Gap of a frustration-free condensate with 4 modes

N bosons with annihilators a, b, c, d have the Hamiltonian H/N, where H = B₁†B₁ + B₂†B₂ + B₃†B₃ and
B₁ = ac − b²
B₂ = ad − 2bc
B₃ = bd − 2c²
Bound the least nonzero level Δ as N → ∞.

All bounds are rounded outwards (lower ones down, upper ones up). The percentage width comes from the printed bounds.

H is a sum of positive terms hᵢⱼ, one for each pair of particles. On monomials in the creation operators it acts by differentiation, and is an integer matrix. It conserves n(b) + 2n(c) + 3n(d). Two particles: H = [[1,−2], [−1,2]] on ac,b²; H = [[1,−2], [−2,4]] on ad,bc; H = [[1,−4], [−2,8]] on bd,c²; and H = 0 on any other pair. So a pair term has norm 9.

Upper bounds. A condensate φ on which every B vanishes has zero energy. Move one boson to an eigenvector of the weighted sum of ∇B∇Bᵀ/|φ|². That state is an eigenstate of H/N up to an error of order 1/√N, so each nonzero eigenvalue x is at least Δ. A search for condensates with low x gave these examples. By amplitudes a:b:c:d,
1:0:0:0 has [[0,0,0,0], [0,0,0,0], [0,0,1,0], [0,0,0,1]], x²(x − 1)² = 0, so Δ ≤ 1.
0:0:0:1 has [[1,0,0,0], [0,1,0,0], [0,0,0,0], [0,0,0,0]], x²(x − 1)² = 0, so Δ ≤ 1.
32:8:2:1 has [[5,−36,48,32], [−36,273,−456,−120], [48,−456,1344,−576], [32,−120,−576,1088]]/1093, x²(1194649x² − 2962030x + 1580997) = 0, so Δ ≤ 0.7777.
1:1:1:2 has [[5,−6,−3,2], [−6,12,−6,0], [−3,−6,21,−6], [2,0,−6,2]]/7, x²(49x² − 280x + 372) = 0, so Δ ≤ (20 − 2√7)/7 ≤ 2.102.
1:2:4:16 has [[272,−144,−60,16], [−144,336,−228,24], [−60,−228,273,−36], [16,24,−36,5]]/277, x²(76729x² − 245422x + 183333) = 0, so Δ ≤ 1.189.

Lower bounds. H² sums products of pair terms that coincide (≥ 0), share one particle (T) or are disjoint (R ≥ 0). If T + tR ≥ κH for n particles and some fixed t, averaging over the n-subsets of N particles gives T + tR(n − 3)/(N − 3) ≥ κH(N − 2)/(n − 2). For large N the left side is at most H², so Δ ≥ κ/(n − 2). For n = 3, κ is the least generalized eigenvalue away from the zero mode. On the classes of connected states on which H acts, leaving out repeated spectra:
a²c,ab²: H = [[2,−2], [−2,2]], T = [[2,−2], [−2,2]], κ = 1
a²d,abc,b³: H = [[2,−2,0], [−4,5,−6], [0,−1,6]], T = [[2,−4,12], [−8,16,−48], [4,−8,24]], κ(κ − 5) = 0, κ = 0
abd,ac²,b²c: H = [[2,−4,−4], [−2,10,−2], [−2,−2,10]], T = [[6,−4,−20], [−2,34,−26], [−10,−26,66]], (3κ − 7)(κ − 7) = 0, κ = 7/3
acd,b²d,bc²: H = [[2,−2,−4], [−1,4,−4], [−2,−4,16]], T = [[6,10,−44], [5,10,−40], [−22,−40,168]], 3κ² − 32κ + 5 = 0, κ = (16 − √241)/3
ad²,bcd,c³: H = [[2,−2,0], [−4,5,−12], [0,−2,24]], T = [[2,−4,24], [−8,28,−240], [8,−40,384]], κ² − 17κ + 12 = 0, κ = (17 − √241)/2
That proves nothing.
For n = 4, t = 1, κ is the least generalized eigenvalue away from the zero mode. On the classes of connected states on which H acts, leaving out repeated spectra:
a³c,a²b²: H = [[3,−2], [−3,2]], T + R = [[6,−4], [−6,4]], κ = 2
a³d,a²bc,ab³: H = [[3,−2,0], [−6,6,−6], [0,−2,6]], T + R = [[6,−8,12], [−24,34,−54], [12,−18,30]], κ² − 7κ + 2 = 0, κ = (7 − √41)/2
a²bd,a²c²,ab²c,b⁴: H = [[3,−4,−4,0], [−2,12,−2,0], [−4,−4,11,−12], [0,0,−1,12]], T + R = [[14,−8,−28,48], [−4,76,−32,24], [−28,−64,108,−240], [4,4,−20,120]], 7κ³ − 161κ² + 1098κ − 2216 = 0, κ = 3.715
a²cd,ab²d,abc²,b³c: H = [[4,−2,−4,0], [−2,5,−4,−6], [−4,−4,18,−6], [0,−2,−2,18]], T + R = [[20,4,−60,36], [4,28,−36,−84], [−60,−36,250,−174], [12,−28,−58,270]], 10κ³ − 297κ² + 2355κ − 3320 = 0, κ = 1.789
a²d²,abcd,ac³,b³d,b²c²: H = [[4,−2,0,0,0], [−8,7,−12,−6,−8], [0,−2,27,0,−2], [0,−1,0,9,−4], [0,−2,−3,−6,26]], T + R = [[12,−12,24,12,16], [−48,74,−276,−30,−176], [16,−46,534,24,−84], [8,−5,24,66,−96], [16,−44,−126,−144,564]], 13κ⁴ − 641κ³ + 9840κ² − 47222κ + 45156 = 0, κ = 1.261
abd²,ac²d,b²cd,bc³: H = [[4,−4,−4,0], [−4,11,−2,−6], [−4,−2,12,−12], [0,−2,−4,36]], T + R = [[20,−16,−36,72], [−16,70,0,−228], [−36,0,148,−456], [24,−76,−152,1080]], 5κ³ − 213κ² + 2004κ − 4912 = 0, κ = 3.971
acd²,b²d²,bc²d,c⁴: H = [[3,−2,−4,0], [−1,6,−4,0], [−4,−8,17,−24], [0,0,−2,48]], T + R = [[14,20,−52,96], [10,28,−52,96], [−52,−104,264,−1344], [8,16,−112,1920]], (κ − 1)(κ² − 52κ + 464) = 0, κ = 1
ad³,bcd²,c³d: H = [[3,−2,0], [−6,6,−12], [0,−4,24]], T + R = [[6,−8,24], [−24,58,−252], [24,−84,408]], κ² − 19κ + 26 = 0, κ = (19 − √257)/2
So Δ ≥ 0.149.

Lower bounds on Δ as n grows. Knabe's version uses only the n-particle gap ε and the pair term's norm, and the other columns are κ/(n − 2):
n | largest matrix | gap ε of H ≥ | Knabe (ε − 9)/(n − 2) | t = 0 | t = 1 | t = 100 | seconds
3 | 3 | 4 | none | none | none | none | 0.01
4 | 5 | 4.627 | none | 0.149 | 0.149 | 0.149 | 0.07
5 | 6 | 5 | none | 0.241 | 0.241 | 0.241 | 0.08
7 | 10 | 6 | none | 0.356 | 0.356 | 0.356 | 0.1
10 | 18 | 7.821 | none | 0.455 | 0.455 | 0.455 | 0.2
15 | 36 | 11.27 | 0.174 | 0.548 | 0.548 | 0.548 | 0.4
25 | 91 | 18.89 | 0.43 | 0.643 | 0.643 | 0.643 | 1

So 0.643 ≤ Δ ≤ 0.7777, a width of 17% of the upper bound. A worst state (uncertified) at n = 25, t = 100 has mean composition 94:2:1:3%, against 94:6:<1:<1% for the best condensate above.